Exactly solvable pieces for the SU(3) Heisenberg model on the Union Jack lattice, J = (1, 1/2)

SU(3) spins, each with three colours, sit on the infinite Union Jack lattice (the dual of the tiling 4.8²). Its 2D cell has two sites (A, B), and A(1,0) is A shifted by (1,0) cells. Each cell's six bonds form two symmetry classes:
class 1, J₁ = 1: A–A(1,0), A–A(0,1) (making a connected net)
class 2, J₂ = 1/2: A–B, A–B(1,0), A–B(0,−1), A–B(1,−1) (making a connected net)
H = Σ J Pᵢⱼ counts each bond once, and Pᵢⱼ swaps two sites' colours. Bound the ground-state energy per site, e.

Decimal bounds are rounded outwards (lower ones down, upper ones up). Gaps and percentages come from the printed numbers.

Let pₖ be the mean of ⟨P⟩ over class k. The classes have 1 and 2 bonds per site, so e = p₁ + p₂. An operator inequality on a small piece, averaged over its symmetry copies, constrains p₁ and p₂ in any state. Minimizing e under such constraints gives a lower bound. A piece's sites are numbered as listed. The sum C of all swaps within a set equals Σ (column − row) over the boxes of its Young diagram, which has at most three rows, and subsets' diagrams combine by the Littlewood–Richardson rule. Diagrams are given by row lengths, in the order of the C terms.

Single bonds allow −1 ≤ p₁, p₂ ≤ 1, so e ≥ −2, with the optimum p = (−1, −1).

Stars.
(a) On the eight-arm star {A, B, A(1,0), A(−1,0), A(0,1), A(0,−1), B(1,0), B(0,−1), B(1,−1)}, P₁₂+P₁₃+P₁₄+P₁₅+P₁₆+P₁₇+P₁₈+P₁₉ = C(1…9) − C(2…9) has minimum −2, at [4,4,1] [4,4] (C = 6, 8), [5,3,1] [5,3] (C = 8, 10), [6,2,1] [6,2] (C = 12, 14) and others, and next −1. Its bonds 1–3, 1–4, 1–5, 1–6 (class 1) and 1–2, 1–7, 1–8, 1–9 (class 2) give 4p₁ + 4p₂ ≥ −2, which the last optimum's −8 violates.
By (a), e = (1/4)(4p₁ + 4p₂) ≥ −1/2, now at p = (−1/2, 0).

Simplices gain nothing, as p = (−1/2, 0) still satisfies the one inequality kept for these pieces: p₁ + 2p₂ ≥ −3, from equal weights on the triangle {A, B, A(0,1)}.

Complete multipartite pieces.
(b) On the square {A, B, A(−1,0), A(0,1)} (opposite corners first), P₁₃+P₁₄+P₂₃+P₂₄ = C(1…4) − C(3,4) − C(1,2) has minimum −2, at [2,1,1] [2] [1,1] (C = −2, 1, −1) and [2,2] [2] [2] (C = 0, 1, 1), up to swapping like groups of sites, and next 0, for example at [2,1,1] [1,1] [1,1] (C = −2, −1, −1). Its bonds 1–3, 1–4 (class 1) and 2–3, 2–4 (class 2) give 2p₁ + 2p₂ ≥ −2, which the last optimum's −1 satisfies.
They gain nothing, as p = (−1/2, 0) still satisfies all 4 inequalities kept for these pieces. The others aren't listed here.

Pieces with weighted inner bonds.
(c) On the braced square {B, A, A(−1,0), A(0,1)}, 3(P₂₃+P₂₄) + P₁₂+P₁₃+P₁₄ = C(1…4) + 2C(2…4) − 3C(3,4) has minimum −5, at [2,1,1] [1³] [1,1] (C = −2, −3, −1) and [2,1,1] [2,1] [2] (C = −2, 0, 1), and next −3, at [2,2] [2,1] [2] (C = 0, 0, 1). Its bonds 2–3, 2–4 (class 1) and 1–2, 1–3, 1–4 (class 2), counted with their weights, give 6p₁ + 3p₂ ≥ −5, which the last optimum's −3 satisfies.
They gain nothing, as p = (−1/2, 0) still satisfies all 29 inequalities kept for these pieces. The others aren't listed here.

Trial states give upper bounds.
A group of n sites, antisymmetrized in n colours, has P = −1 inside. Between groups of n and m sites with s colours in common, ⟨P⟩ = s/(nm).
Colour {A, A(1,0)} with 1,2, {B} with 3 and {B(0,1)} with 3, and repeat by (1,1) and (1,−1). Then p₁ = (−1 + 3 × 1/2)/4 = 1/8 and p₂ = 0, so e ≤ 1/8 = 0.125.
Colour {A, A(1,0), B(1,−1)} with 1,2,3 and {B, A(0,1), B(1,0)} with 1,2,3, and repeat by (1,1) and (1,−2). Then p₁ = (−1 + 5 × 1/3)/6 = 1/9 and p₂ = (4 × (−1) + 8 × 1/3)/12 = −1/9, so e ≤ 0.
Random colours have e = 2/3, and the second state gains 2/3 on that.

Each row keeps the pieces above it, except in the last column. Gaps run from the exact fractions above to the 0 of the second state, relative to that gain.
pieces added | inequalities kept for these pieces (the strongest for each left side) | e ≥ | gap | e ≥ from these and single bonds
single bonds | 4 | −2.0000 | 300% | −2.0000
stars | 7 | −0.5000 | 75% | −0.5000
simplices | 1 | −0.5000 | 75% | −2.0000
complete multipartite pieces | 4 | −0.5000 | 75% | −1.0000
pieces with weighted inner bonds | 29 | −0.5000 | 75% | −1.0477
The last column also rests on:
  3p₁ + 5p₂ ≥ −4, from weights 2 (3–4, 3–5) and 1 (1–2, 1–3, 1–4, 1–5) on the 5-site piece {A, A(1,0), B, A(−1,0), A(0,1)}
  for complete multipartite pieces, e = (1/2)(2p₁ + 2p₂) ≥ −1
  for pieces with weighted inner bonds, e = (2/21)(6p₁ + 3p₂) + (1/7)(3p₁ + 5p₂) ≥ −10/21 − 4/7 = −22/21
Of the inequalities kept in all rows together, 36 aren't printed above, as no bound in the table needs them.

So −0.5000 ≤ e ≤ 0.0000.

Varying J₂ alone also uses:
  4p₂ ≥ −2, from equal weights on the four-arm star {A, B, B(1,0), B(0,−1), B(1,−1)}
  4p₁ ≥ −2, from equal weights on the four-arm star {A, A(1,0), A(−1,0), A(0,1), A(0,−1)}
The bound is then a broken line:
J₂ | optimal p | e ≥
0 to 1/2 | (−1/2, 0) | −1/2
1/2 to 2 | (0, −1/2) | −J₂